Rotational levels of ⁴⁰Ca⁸⁰Se up to J = 80

For the ¹Σ⁺ state of ⁴⁰Ca⁸⁰Se, let ρ = r/(2.513 Å) > 0 be the scaled bond length and z = 1 − 1/ρ. At rotational quantum number J, in cm⁻¹,

H_J = 0.1002(−d²/dρ² + J(J + 1)/ρ²) + V, V = 270800z² − 354000z³ − 513000z⁴ + 1863000z⁵ + 19000000z⁶.

The constant B = 0.1002 belongs to the reduced mass 26.641 u. V was fitted to CCSD(T)/def2-TZVPP energies from 2.22 to 2.80 Å (rms error 2 cm⁻¹ about its unrounded minimum) and made to keep a single well outside that range; the rounded numbers define H_J.

Bound the lowest eigenvalue E(J) for J ≤ 80, and the rotational constant B₀ = 0.1002⟨1/ρ²⟩ of the J = 0 state. All claims are about this model, not about experiment.

Bounds, including the coefficients of linear ones, the range of B₀'s percentage change and any figure marked "at least", are rounded outwards (lower ones down, upper ones up). Gaps and percentages come from the printed numbers.

By Sturm's theorem V ≥ 221400(z − 0.00023)² − 0.07 for all z < 1. The right side is Kratzer's potential, 221400/ρ² − 442698.2/ρ + 221298.1. Its 1/ρ² term joins the centrifugal one, leaving a Coulomb problem at any J. With g = 221400/0.1002 = 2209580.84 and n = ½ + √(g + (J + ½)²),

E(J) ≥ 221400·0.99977²·(1 − g/n²) − 0.07.

At J = 0, n = 1486.965973 and E ≥ 148.7; at J = 80, n = 1489.144044 and E ≥ 795.2. The curve 222000(z − 0.0005)² − 1, also under V and with its own g = 2215568.86, gives a lower bound β on the next level when n is raised by 1.

Trial functions ρ^p exp(−bρ) have rational moments. For J = 0 take p = 1642 and b = 1640, so that (3284 − k)⟨zᵏ⁺¹⟩ = (4 − 2k)⟨zᵏ⟩ + k⟨zᵏ⁻¹⟩ and ⟨z⟩ = 0.00122, ⟨z²⟩ = 0.000305341, ⟨z³⟩ = 7.422×10⁻⁷, ⟨z⁴⟩ = 2.787×10⁻⁷, ⟨z⁵⟩ = 5.65×10⁻¹⁰ and ⟨z⁶⟩ = 4.24×10⁻¹⁰. The kinetic energy is 0.1002·1640²/3283 = 82.0889 and ⟨V⟩ = 82.6865 − 0.2628 − 0.1430 + 0.0011 + 0.0081. The sum ε, rounded up below, is an upper bound, and with the variance σ² Temple's lower bound is ε − σ²/(β − ε).

J | Kratzer's bound | p | b | ε | σ² | β | Temple's bound
0 | 148.7 | 1642 | 1640 | 164.379 | 20.5 | 445.3 | 164.305
20 | 190.7 | 1642.2 | 1640 | 206.368 | 20.5 | 487.2 | 206.294
40 | 312.7 | 1639 | 1636 | 328.262 | 20.7 | 608.8 | 328.187
60 | 514.3 | 1637.2 | 1633 | 529.842 | 20.8 | 809.9 | 529.767
80 | 795.2 | 1635.9 | 1630 | 810.747 | 20.9 | 1090.1 | 810.672

At J = 80 the gap between the bounds, relative to the rotational energy 646.4, is 2.4% with Kratzer's curve (200 ms) and 0.012% with Temple's (60 ms, given β). Mixing in the powers ρ^(p−2) to ρ^(p+2) gives [810.725354, 810.725381], or 4.2×10⁻⁶% (3 ms, given β, p and b), and with ρ^(p−4) to ρ^(p+4) the gap is 1.5×10⁻⁷% (6 ms). Those nine functions give 164.357672 ≤ E(0) ≤ 164.357673, 206.346667 ≤ E(20) ≤ 206.346668, 328.240223 ≤ E(40) ≤ 328.240224, 529.820264 ≤ E(60) ≤ 529.820265 and 810.725376 ≤ E(80) ≤ 810.725377.

H_J is linear in λ = J(J + 1), so E is a minimum of linear functions and concave in λ. It lies above the chord from λ = 0 to 6480, and below the line given by the J = 0 trial function, whose ⟨1/ρ²⟩ is 3280²/(3284·3283). For all 81 values of J at once,

164.357 + 0.099748λ ≤ E(J) ≤ 164.379 + 0.099987λ.

At J = 40 (λ = 1640) this reads 327.94372 ≤ E ≤ 328.35768. The chord loses 0.30 there, against 16 for Kratzer's curve.

B₀ is the slope at λ = 0, so it lies between the slopes of the chords on either side. The operator is just as well defined for the unphysical λ = ±¼. Thirteen functions give E ≥ 164.3326756221 at λ = −¼, E ≤ 164.3576729812 at 0 and E ≥ 164.3826703354 at ¼, so 0.099989416 ≤ B₀ ≤ 0.099989437. Zero-point motion thus changes the rotational constant of ⁴⁰Ca⁸⁰Se by −0.2102% to −0.2101%. Dunham's first-order estimate, with ω = 2√(0.1002·270800) and a₁ = −354000/270800 − 2, is B + 3B²(1 + a₁)/ω = 0.099989059, too low by at least 3.5×10⁻⁷.

Concavity also makes the rigid rotor E(0) + B₀λ an upper bound. Its certified excess, beside the usual centrifugal estimate (0.1002²/270800)λ², is:

J | excess | estimate
20 | [0.006558, 0.006570] | 0.0065401
40 | [0.100090, 0.100127] | 0.099718
60 | [0.498669, 0.498749] | 0.49665
80 | [1.56371, 1.56385] | 1.55681

At J = 80 the estimate is too low by at least 0.0068.

Gaps and ratios use the printed bounds unless stated. Intermediate decimals and uncertified values are each rounded from full precision.